# A lower bound from separate bonds, with squares for the couplings between them: 8 electrons in 6 orbitals of fulminic acid with its C–N–O angle at 160°

Fulminic acid (CHNO, SMILES C#[N+][O-]), with its C–N–O angle set to 160°. It lies in the xy plane. Bond lengths in Å: C–N 1.15; N–O 1.18. We keep 8 electrons in 6 atom-centred combinations of RHF/6-31G* orbitals, and freeze the other 14. They are 1 = sp(N→O), 2 = sp(O→N), 3 = pz(C), 4 = pz(N), 5 = pz(O), 6 = p(O). Only the Coulomb integrals (pp|qq) and the larger exchange integrals (pq|pq) are kept, and the mean field of the others is included in h. Off-diagonal elements of h that are smaller than 20 millihartree are dropped.

H = Σ h_pq E_pq + ½ Σ (pq|rs) (E_pq E_rs − δ_qr E_ps), where E_pq = a†_p↑ a_q↑ + a†_p↓ a_q↓. It is defined by these rounded integrals, in millihartree, with h_pq = h_qp and (pq|rs) = (qp|rs) = (rs|pq). Any others are zero.
h11 = −4522, h22 = −5044, h33 = −2384, h44 = −3841, h55 = −4389, h66 = −4298, h12 = −734, h16 = −22, h34 = −196, h35 = 40, h45 = −180
(11|11) = 991, (11|22) = 648, (11|33) = 337, (11|44) = 766, (11|55) = 497, (11|66) = 504, (22|22) = 1102, (22|33) = 243, (22|44) = 473, (22|55) = 816, (22|66) = 764, (33|33) = 619, (33|44) = 385, (33|55) = 222, (33|66) = 245, (44|44) = 790, (44|55) = 397, (44|66) = 401, (55|55) = 803, (55|66) = 672, (66|66) = 695
(14|14) = 98, (25|25) = 80, (26|26) = 75, (56|56) = 36

Proved bounds are rounded outwards, the gaps between them come from the printed numbers, and a number after “at most” is rounded up. Means, estimates and other approximate numbers below are rounded one at a time, so a list of them can miss its exact total in the last digit, and one that shows as zero may just be small. The bounds and gains that are used to compare choices come from unrounded coefficients, so a proof with rounded ones can differ from them. Choices that are combined are tuned again together, so their gains do not simply add.

The aim is to bound the lowest energy E of 8 electrons from below, while solving nothing larger than two orbitals. Write E12 for E_pq with p = 1 and q = 2, n1 = E11, T12 = E12 + E21, d1 = n1 (n1 − 1)/2 for double occupation, and |X|² = X†X.

An exchange integral K = (pq|pq) contributes −½ K n_p n_q − 2K S_p·S_q + K P_pq to H, where S_p is the spin in orbital p and P_pq = (E_pq² + E_qp²)/2 moves a pair. Between fragments, count its first term as part of the Coulomb repulsion.

## Choosing the fragments

Keep together pairs of orbitals that form bonds in the Hartree–Fock state, and give each fragment the number of electrons that it has there, rounded:
A: orbitals 1 and 2, joined by h12 = −734, with two electrons
B: orbitals 3 and 4, joined by h34 = −196, with two electrons
C: orbital 5, with two electrons
F: orbital 6, with two electrons
Solving each bond in the mean field of the rest gives occupations near m = (1.1, 0.9, 0.9, 1.1, 2, 2). The potential that these put on each orbital from the other fragments is (3094, 3744, 1523.4, 2810.4, 3189.6, 3177.85). Measure each fragment's excess of electrons Q, and each bond's dipole D, from them:
QA = n1 + n2 − 2, QB = n3 + n4 − 2, QC = n5 − 2, QF = n6 − 2
DA = (n1 − n2)/2 − 0.1, DB = (n3 − n4)/2 + 0.1

Then, with the mean field's double counting as the constant,
H = −11985.2 + HA + HB + HC + HF + W − 22 T16 + 40 T35 − 180 T45 − 196 S1·S4 + 98 P14 − 160 S2·S5 + 80 P25 − 150 S2·S6 + 75 P26 − 72 S5·S6 + 36 P56
HA = −1428 n1 − 1300 n2 + 991 d1 + 1102 d2 + 648 n1 n2 − 734 T12
HB = −860.6 n3 − 1030.6 n4 + 619 d3 + 790 d4 + 385 n3 n4 − 196 T34
HC = −1199.4 n5 + 803 d5
HF = −1120.15 n6 + 695 d6
W = 442.5 QA QB + 636.5 QA QC + 615.25 QA QF − 305 QA DB + 309.5 QB QC + 323 QB QF + 169 QB DA + 654 QC QF − 279 QC DA − 175 QC DB − 222.5 QF DA − 156 QF DB − 150 DA DB

## A trial state

Each bond's lowest singlet comes from a 3 × 3 matrix. With the electrons created in the order of their orbitals, up before down, the fragments' states are close to
φA = 49|20⟩ + 50|↑↓⟩ − 50|↓↑⟩ + 39|02⟩, with ⟨HA⟩ ≈ −3370.8 and ⟨DA²⟩ ≈ 0.43
φB = 29|20⟩ + 50|↑↓⟩ − 50|↓↑⟩ + 39|02⟩, with ⟨HB⟩ ≈ −1773.6 and ⟨DB²⟩ ≈ 0.31
φC = |2⟩, with ⟨HC⟩ ≈ −1595.8
φF = |2⟩, with ⟨HF⟩ ≈ −1545.3
From the unrounded means, their product Φ has an energy of about −20270.7. Mixing in a little of what the couplings do to it, in amounts that are tuned numerically with the whole of H, gives
ψ = (1 + 0.06 DA DB − 0.01 E26 − 0.12 E35 + 0.39 E45) Φ
and summing exactly over its determinants shows that E ≤ −20380.2.

## A first bound

Each T lies between −2 and 2, so the hops between fragments contribute at least −484. Each P_pq − 2 S_p·S_q is at least −1, as its two parts act on different occupations, so the exchange contributes at least −289. W has only cross terms, and since 2xy ≥ −x² − y², it becomes a sum of squares once enough of each Q² and D² is added. What is added is subtracted from that fragment's Hamiltonian. The amounts are tuned numerically. A Q² costs nothing so long as the fragment still prefers its own number of electrons, but a D² costs its mean value, so the tuning keeps those small.

Completing squares exactly, with the last Q eliminated, confirms that
W + 695 QA² + 266 QB² + 357 QC² + 365 QF² + 276 DA² + 190 DB² ≥ 0.
Subtract from each fragment's Hamiltonian all the terms that were added for it to complete squares, and also μQ, with μ = −36, which changes nothing as the Q add up to zero. Its lowest levels with each number of electrons, rounded down, are then these.

| fragment | 0 | 1 | 2 | 3 | 4 |
| --- | --- | --- | --- | --- | --- |
| A | −2854.8 | −2901.7 | −3496.0 | −3220.0 | −3481.8 |
| B | −1137.9 | −1503.9 | −1842.7 | −1838.7 | −1827.3 |
| C | −1500.0 | −1592.4 | −1595.8 | none | none |
| F | −1532.0 | −1521.2 | −1545.3 | none | none |

Adding the lowest of each gives E ≥ −11985.2 − 484 − 289 − 3496 − 1842.7 − 1595.8 − 1545.3 = −21238.

The lower bound is at most 857.8 below the upper bound. Evaluating each nonnegative part in ψ shows where that slack lies.

| part | slack |
| --- | --- |
| the bound on the hops | 317.1 |
| the bound on the exchange | 289.0 |
| the quadratic form | 231.6 |
| fragment A, above its lowest level | 7.1 |
| fragment B, above its lowest level | 12.3 |
| fragment C, above its lowest level | 0.7 |
| fragment F, above its lowest level | 0.0 |

## What to improve

The couplings lower the energy from Φ to ψ by only about 109.5, as they act at second order, while this bound pays for them at first order. The cure is to use squares whose large part gives zero on Φ.

For the hops, it may help to use each bond's bonding and antibonding orbitals, which are nearly full and nearly empty unless the bond is stretched. Name them after the bond, with a star for antibonding. Before normalizing, simple ones are
A = (1, 1) and A* = (1, −1) on orbitals 1 and 2, with ⟨nA*⟩ ≈ 0.01 in φA
B = (1, 1) and B* = (1, −1) on orbitals 3 and 4, with ⟨nB*⟩ ≈ 0.08 in φB
Between the normalized orbitals, the hops are
−(22/√2) T(A, 6) − (22/√2) T(A*, 6) − (140/√2) T(B, 5) + (220/√2) T(B*, 5)

With the best coefficients, better squares would gain this much (computed, not proved).

| better squares for | gain |
| --- | --- |
| the hops as they stand | 179.0 |
| the hops in terms of bonding and antibonding orbitals | 173.8 |
| the exchange | 237.9 |
| the dipoles | 186.6 |

Combined with the exchange and the dipoles, the two ways of treating the hops would gain about 679.9 and 657.6 in all, when tuned together. Treat the hops as they stand, the exchange and the dipoles.

Besides rounding, two things can make a proof fall short: its tuning leaves safety margins, and it doesn't split a coupling between two fragments if either unrounded part would be under a fifth of it.

## Squares for the charge transfer

Let [Q > 0] and [Q < 0] project on too many and too few electrons in the fragment of orbital p. Removing an electron from p either starts from Q > 0 or ends at Q < 0, so, summing over spin,
|α a_p [Q > 0] + τ a_q|²/α + |α′ a_p† [Q < 0] − τ a_q†|²/α′ = τ T_pq + α n_p [Q > 0] + (τ²/α) n_q + α′ (2 − n_p) [Q < 0] + (τ²/α′)(2 − n_q).
The terms with α and α′ act only on ionized fragments, whose levels have room to come down. A hop's coefficient can be split into a part τ for each of its ends, to use the room in both fragments. With tuned values, and rounding up,
−22 T16 + 60(2 − n6) [QF < 0] + 8.1(2 − n1) ≥ 0
40 T35 + 27.4(2 − n5) [QC < 0] + 58.5(2 − n3) ≥ 0
−180 T45 + 202(2 − n5) [QC < 0] + 160.4(2 − n4) ≥ 0

## Squares for the exchange

The spin S_p of one orbital in a bond turns the bond's singlet into its triplet. So does the anti-Hermitian spin current S_pq − S_qp, where S_pq = ½ a_p† σ a_q with σ the Pauli matrices. A combination Y of the two annihilates the singlet if, apart from its sign, the current's coefficient is the covalent amplitude divided by the sum of the ionic ones. Rounding that gives
Y1 = S1 − 0.57(S12 − S21)
Y2 = S2 + 0.57(S12 − S21)

The spin of a filled or empty orbital gives zero on Φ as it is, so there Y_p = S_p. For a spin S_r in another fragment, summing over components, |α Y_p + ½ τ S_r|²/α = τ S_p·S_r + α |Y_p|² + (τ²/4α) S_r², and α can grow until an excited level of p's fragment comes down to its ground state. With tuned values, and rounding up,
−196 S1·S4 + 410|Y1|² + 23.5 S4² ≥ 0
−160 S2·S5 + 238|Y2|² + 26.9 S5² ≥ 0
−150 S2·S6 + 57.5|Y2|² + 97.9 S6² ≥ 0
−36 S5·S6 + 4.7 S5² + 69 S6² ≥ 0
−36 S5·S6 + 69 S6² + 4.7 S5² ≥ 0

Removing a pair from orbital p, with b_p = a_p↓ a_p↑, either starts from Q > 0 in its fragment or ends at Q < −1. With brackets for the projectors on these, and e_p = 1 − n_p + d_p for an empty orbital, the squares |α b_p [Q > 0] + τ b_q|²/α + |α′ b_p† [Q < −1] + τ b_q†|²/α′ give, after rounding up,
98 P14 + 151 d1 [QA > 0] + 63.7 d4 + 1545 e1 [QA < −1] + 6.3 e4 ≥ 0
32 P25 + 90 d2 [QA > 0] + 11.4 d5 + 272 e2 [QA < −1] + 3.8 e5 ≥ 0
48 P25 + 169 e5 [QC < −1] + 13.7 e2 ≥ 0
75 P26 + 298 e6 [QF < −1] + 18.9 e2 ≥ 0
18 P56 + 16 e5 [QC < −1] + 20.3 e6 ≥ 0
18 P56 + 20.3 e6 [QF < −1] + 16 e5 ≥ 0

## Squares for the dispersion

Give half of each product of two dipoles to each of its bonds. The terms of W with a dipole are then Σ D V, where the fields are
VA = 169 QB − 279 QC − 222.5 QF − 75 DB
VB = −305 QA − 175 QC − 156 QF − 75 DA
D doesn't vanish on a bond's state φ, but the anti-Hermitian current E_pq − E_qp excites φ in nearly the same way. So R = D + y (E_pq − E_qp) nearly annihilates it, when y minimizes the length of Rφ:
RA = DA − 0.44(E12 − E21), with ⟨|RA|²⟩ ≈ 0.000 in φA
RB = DB − 0.34(E34 − E43), with ⟨|RB|²⟩ ≈ 0.001 in φB
The current drops out of the cross term of the square w |R + V/2w|² = w |R|² + D V + V²/4w, because it commutes with V. That replaces D V by −V²/4w, a polarization energy, and subtracts w |R|² from the bond's Hamiltonian. So w can grow until that brings one of the bond's other levels down to φ. Tuning all the coefficients together gives w = 917 for A and w = 309 for B. What is left of W is its terms with two Q, which we call W′.

## The improved bound

Completing squares exactly, with the last Q eliminated, confirms that
W′ − VA²/3668 − VB²/1236 + 461 QA² + 113 QB² + 317 QC² + 353 QF² + 22 DA² + 13 DB² ≥ 0.
Subtract from each fragment's Hamiltonian all the terms that were added for it to complete squares, and also μQ, with μ = 170, which changes nothing as the Q add up to zero. Its lowest levels with each number of electrons, rounded down, are then these.

| fragment | 0 | 1 | 2 | 3 | 4 |
| --- | --- | --- | --- | --- | --- |
| A | −3379.2 | −2580.1 | −3397.5 | −3393.6 | −3205.4 |
| B | −559.4 | −1439.7 | −2027.8 | −2024.2 | −1692.4 |
| C | −1591.6 | −1603.1 | −1607.2 | none | none |
| F | −1530.6 | −1540.1 | −1545.3 | none | none |

Adding the lowest of each gives E ≥ −11985.2 − 3397.5 − 2027.8 − 1607.2 − 1545.3 = −20563.

The lower bound is at most 182.8 below the upper bound. Evaluating each nonnegative part in ψ shows where that slack lies.

| part | slack |
| --- | --- |
| the squares for T16 | 7.0 |
| the squares for T35 | 32.6 |
| the squares for T45 | 32.2 |
| the squares for S1·S4 | 10.8 |
| the squares for P14 | 19.4 |
| the squares for S2·S5 | 3.9 |
| the squares for P25 | 12.9 |
| the squares for S2·S6 | 0.0 |
| the squares for P26 | 5.1 |
| the squares for S5·S6 | 1.4 |
| the squares for P56 | 0.0 |
| the square with RA | 11.0 |
| the square with RB | 5.5 |
| the quadratic form | 18.6 |
| fragment A, above its lowest level | 0.9 |
| fragment B, above its lowest level | 20.6 |
| fragment C, above its lowest level | 0.8 |
| fragment F, above its lowest level | 0.0 |
| rounding of the total and of the rows above | 0.1 |

## Result

So −20563.0 ≤ E ≤ −20380.2 is proved for this Hamiltonian. The window is 182.8 millihartree wide. Diagonalizing in floating point gives E ≈ −20405.8, which isn't part of the proof.

# The same method for 7 electrons in 6 orbitals of the methylperoxyl radical with its C–H6 bond stretched to 1.90 Å

The methylperoxyl radical (CH₃O₂, SMILES CO[O], with its heavy atoms numbered from the left), with its C–H6 bond stretched from 1.09 to 1.90 Å. Bond lengths in Å: C–H4 1.09. We keep 7 electrons in 6 atom-centred combinations of ROHF/6-31G orbitals of the doublet, and freeze the other 18. They are 1 = sp(C→H4), 2 = s(H4), 3 = p(O2), 4 = sp(C→H6), 5 = s(H6), 6 = p(O3). Only the Coulomb integrals (pp|qq) and the larger exchange integrals (pq|pq) are kept, and the mean field of the others is included in h. Off-diagonal elements of h that are smaller than 20 millihartree are dropped.

H = Σ h_pq E_pq + ½ Σ (pq|rs) (E_pq E_rs − δ_qr E_ps), where E_pq = a†_p↑ a_q↑ + a†_p↓ a_q↓. It is defined by these rounded integrals, in units of 10 millihartree, with h_pq = h_qp and (pq|rs) = (qp|rs) = (rs|pq). Any others are zero.
h11 = −276, h22 = −211, h33 = −280, h44 = −263, h55 = −185, h66 = −221, h12 = −41, h14 = −5, h15 = −2, h25 = −3, h34 = −9, h36 = −12, h45 = −12
(11|11) = 81, (11|22) = 50, (11|33) = 32, (11|44) = 60, (11|55) = 26, (11|66) = 21, (22|22) = 82, (22|33) = 25, (22|44) = 36, (22|55) = 20, (22|66) = 16, (33|33) = 81, (33|44) = 32, (33|55) = 19, (33|66) = 36, (44|44) = 66, (44|55) = 33, (44|66) = 22, (55|55) = 66, (55|66) = 17, (66|66) = 83
(14|14) = 6

The aim is to bound the lowest energy E of 7 electrons from below, while solving nothing larger than two orbitals.

## Choosing the fragments

Keep together pairs of orbitals that form bonds in the Hartree–Fock state, and give each fragment the number of electrons that it has there, rounded:
A: orbitals 1 and 2, joined by h12 = −41, with two electrons
B: orbital 3, with two electrons
C: orbitals 4 and 5, joined by h45 = −12, with two electrons
F: orbital 6, with one electron
Solving each bond in the mean field of the rest gives occupations near m = (1.2, 0.8, 2, 1, 1, 1). The potential that these put on each orbital from the other fragments is (168, 122, 145.4, 183.2, 102.2, 149). Measure each fragment's excess of electrons Q, and each bond's dipole D, from them:
QA = n1 + n2 − 2, QB = n3 − 2, QC = n4 + n5 − 2, QF = n6 − 1
DA = (n1 − n2)/2 − 0.2, DC = (n4 − n5)/2

Then, with the mean field's double counting as the constant,
H = −512.2 + HA + HB + HC + HF + W − 5 T14 − 2 T15 − 3 T25 − 9 T34 − 12 T36 − 12 S1·S4 + 6 P14
HA = −108 n1 − 89 n2 + 81 d1 + 82 d2 + 50 n1 n2 − 41 T12
HB = −134.6 n3 + 81 d3
HC = −79.8 n4 − 82.8 n5 + 66 d4 + 66 d5 + 33 n4 n5 − 12 T45
HF = −72 n6 + 83 d6
W = 28.5 QA QB + 34.75 QA QC + 18.5 QA QF + 23.5 QA DC + 25.5 QB QC + 36 QB QF + 7 QB DA + 13 QB DC + 19.5 QC QF + 13.5 QC DA + 5 QF DA + 5 QF DC + 15 DA DC

## A trial state

Each bond's lowest singlet comes from a 3 × 3 matrix. With the electrons created in the order of their orbitals, up before down, the fragments' states are close to
φA = 50|20⟩ + 49|↑↓⟩ − 49|↓↑⟩ + 34|02⟩, with ⟨HA⟩ ≈ −216.29 and ⟨DA²⟩ ≈ 0.41
φB = |2⟩, with ⟨HB⟩ ≈ −188.20
φC = 25|20⟩ + 50|↑↓⟩ − 50|↓↑⟩ + 28|02⟩, with ⟨HC⟩ ≈ −142.27 and ⟨DC²⟩ ≈ 0.22
φF = |↑⟩, with ⟨HF⟩ ≈ −72.00
From the unrounded means, their product Φ has an energy of about −1130.94. Mixing in a little of what the couplings do to it, in amounts that are tuned numerically with the whole of H, gives
ψ = (1 − 0.08 DA DC + 0.04 E14 − 0.02 E24 + 0.01 E25 + 0.04 E41 + 0.02 E42 + 0.16 E43 + 0.02 E51 + 0.02 E52 − 0.02 E53 + 0.33 E63) Φ
and summing exactly over its determinants shows that E ≤ −1136.93.

## A first bound

Each T lies between −2 and 2, so the hops between fragments contribute at least −62. Each P_pq − 2 S_p·S_q is at least −1, as its two parts act on different occupations, so the exchange contributes at least −6.

Completing squares exactly, with the last Q eliminated, confirms that
W + 47 QA² + 37.9 QB² + 28.6 QC² + 7.8 QF² + 9.4 DA² + 14.7 DC² ≥ 0.
Subtract from each fragment's Hamiltonian all the terms that were added for it to complete squares, and also μQ, with μ = −15, which changes nothing as the Q add up to zero. Its lowest levels with each number of electrons, rounded down, are then these.

| fragment | 0 | 1 | 2 | 3 | 4 |
| --- | --- | --- | --- | --- | --- |
| A | −218.38 | −204.93 | −220.21 | −190.53 | −189.38 |
| B | −181.60 | −187.50 | −188.20 | none | none |
| C | −144.40 | −140.67 | −146.22 | −141.27 | −145.60 |
| F | −22.80 | −72.00 | −53.80 | none | none |

Adding the lowest of each gives E ≥ −512.2 − 62 − 6 − 220.21 − 188.2 − 146.22 − 72 = −1206.83.

The lower bound is at most 69.90 below the upper bound.

| part | slack |
| --- | --- |
| the bound on the hops | 52.00 |
| the bound on the exchange | 6.01 |
| the quadratic form | 8.97 |
| fragment A, above its lowest level | 0.17 |
| fragment B, above its lowest level | 0.09 |
| fragment C, above its lowest level | 0.93 |
| fragment F, above its lowest level | 1.73 |

## What to improve

The couplings lower the energy from Φ to ψ by only about 5.99, as they act at second order, while this bound pays for them at first order.

For the hops, it may help to use each bond's bonding and antibonding orbitals, which are nearly full and nearly empty unless the bond is stretched. Before normalizing, simple ones are
A = (4, 3) and A* = (3, −4) on orbitals 1 and 2, with ⟨nA*⟩ ≈ 0.02 in φA
C = (1, 1) and C* = (1, −1) on orbitals 4 and 5, with ⟨nC*⟩ ≈ 0.17 in φC
Between the normalized orbitals, the hops are
−(37/√50) T(A, C) − (3/√50) T(A, C*) − (9/√50) T(A*, C) − (21/√50) T(A*, C*) − (9/√2) T(3, C) − (9/√2) T(3, C*) − 12 T(3, 6)

With the best coefficients, better squares would gain this much (computed, not proved).

| better squares for | gain |
| --- | --- |
| the hops as they stand | 36.94 |
| the hops in terms of bonding and antibonding orbitals | 43.34 |
| the exchange | 4.76 |
| the dipoles | 7.14 |

Combined with the exchange and the dipoles, the two ways of treating the hops would gain about 51.24 and 55.41 in all, when tuned together. Treat the hops in terms of bonding and antibonding orbitals, the exchange and the dipoles.

## Squares for the hops that Pauli's principle blocks

A hop τ T between two nearly full orbitals p and q can hardly act. Summing over spin, |α a_p† − τ a_q†|²/α = τ T_pq + α (2 − n_p) + (τ²/α)(2 − n_q), in which both new terms nearly vanish on Φ. Between two nearly empty orbitals, use |α a_p + τ a_q|²/α in the same way. With α tuned, and rounding up,
−(37/√50) T(A, C) + 11.7(2 − nA) + 2.35(2 − nC) ≥ 0
−(21/√50) T(A*, C*) + 6.6 nA* + 1.34 nC* ≥ 0
−(9/√2) T(3, C) + 6.22(2 − n3) + 6.52(2 − nC) ≥ 0

Bond C doesn't fit that premise well: 2 − nC and nC* both have a mean of about 0.17 in Φ, so its terms don't nearly vanish, and its squares, though still valid, can leave more slack.

## Squares for the charge transfer

With tuned values, and rounding up,
−(3/√50) T(A, C*) + 1.1 nA [QA > 0] + 0.17 nC* + 6.7(2 − nA) [QA < 0] + 0.03(2 − nC*) ≥ 0
−(7/√50) T(A*, C) + 5.9 nA* [QA > 0] + 0.17 nC + 7.6(2 − nA*) [QA < 0] + 0.13(2 − nC) ≥ 0
−(2/√50) T(A*, C) + 0.16 nC [QC > 0] + 0.51 nA* + 13(2 − nC) [QC < 0] + 0.01(2 − nA*) ≥ 0
−(9/√2) T(3, C*) + 11.7(2 − n3) [QB < 0] + 3.47(2 − nC*) ≥ 0
−12 T(3, 6) + 16.7(2 − n3) [QB < 0] + 8.63(2 − n6) ≥ 0

## Squares for the exchange

The spin S_p of one orbital in a bond turns the bond's singlet into its triplet. So does the anti-Hermitian spin current S_pq − S_qp, where S_pq = ½ a_p† σ a_q with σ the Pauli matrices. A combination Y of the two annihilates the singlet if, apart from its sign, the current's coefficient is the covalent amplitude divided by the sum of the ionic ones. Rounding that gives
Y1 = S1 − 0.58(S12 − S21)

With tuned values, and rounding up,
−12 S1·S4 + 29|Y1|² + 1.25 S4² ≥ 0

Removing a pair from orbital p, with b_p = a_p↓ a_p↑, either starts from Q > 0 in its fragment or ends at Q < −1. With brackets for the projectors on these, and e_p = 1 − n_p + d_p for an empty orbital, the squares |α b_p [Q > 0] + τ b_q|²/α + |α′ b_p† [Q < −1] + τ b_q†|²/α′ give
6 P14 + 12.2 d1 [QA > 0] + 2.96 d4 + 38 e1 [QA < −1] + 0.95 e4 ≥ 0

## Squares for the dispersion

The terms of W with a dipole are then Σ D V, where the fields are
VA = 7 QB + 13.5 QC + 5 QF + 7.5 DC
VC = 23.5 QA + 13 QB + 5 QF + 7.5 DA
D doesn't vanish on a bond's state φ, but the anti-Hermitian current E_pq − E_qp excites φ in nearly the same way. So R = D + y (E_pq − E_qp) nearly annihilates it, when y minimizes the length of Rφ:
RA = DA − 0.42(E12 − E21), with ⟨|RA|²⟩ ≈ 0.002 in φA
RC = DC − 0.26(E45 − E54), with ⟨|RC|²⟩ ≈ 0.001 in φC
Tuning all the coefficients together gives w = 18.2 for A and w = 27.3 for C.

## The improved bound

Completing squares exactly, with the last Q eliminated, confirms that
W′ − VA²/72.8 − VC²/109.2 + 32 QA² + 20 QB² + 17.7 QC² + 17.9 QF² + 1.9 DA² + 1.8 DC² ≥ 0.
Subtract from each fragment's Hamiltonian all the terms that were added for it to complete squares, and also μQ, with μ = 1.3, which changes nothing as the Q add up to zero. Its lowest levels with each number of electrons, rounded down, are then these.

| fragment | 0 | 1 | 2 | 3 | 4 |
| --- | --- | --- | --- | --- | --- |
| A | −216.23 | −217.43 | −218.00 | −217.30 | −202.83 |
| B | −146.64 | −187.92 | −188.20 | none | none |
| C | −120.15 | −152.10 | −152.98 | −152.62 | −141.24 |
| F | −33.86 | −80.63 | −80.20 | none | none |

Adding the lowest of each gives E ≥ −512.2 − 218 − 188.2 − 152.98 − 80.63 = −1152.01.

The lower bound is at most 15.08 below the upper bound.

| part | slack |
| --- | --- |
| the squares for T(A, C) | 0.56 |
| the squares for T(A, C*) | 0.08 |
| the squares for T(A*, C) | 0.31 |
| the squares for T(A*, C*) | 0.39 |
| the squares for T(3, C) | 1.66 |
| the squares for T(3, C*) | 5.07 |
| the squares for T(3, 6) | 2.94 |
| the squares for S1·S4 | 0.73 |
| the squares for P14 | 0.47 |
| the square with RA | 0.18 |
| the square with RC | 0.28 |
| the quadratic form | 1.19 |
| fragment A, above its lowest level | 0.50 |
| fragment B, above its lowest level | 0.03 |
| fragment C, above its lowest level | 0.65 |
| fragment F, above its lowest level | 0.04 |

## Result

So −1152.01 ≤ E ≤ −1136.93 is proved for this Hamiltonian. The window is 15.08 wide (about 151 millihartree). Diagonalizing in floating point gives E ≈ −1137.45, which isn't part of the proof.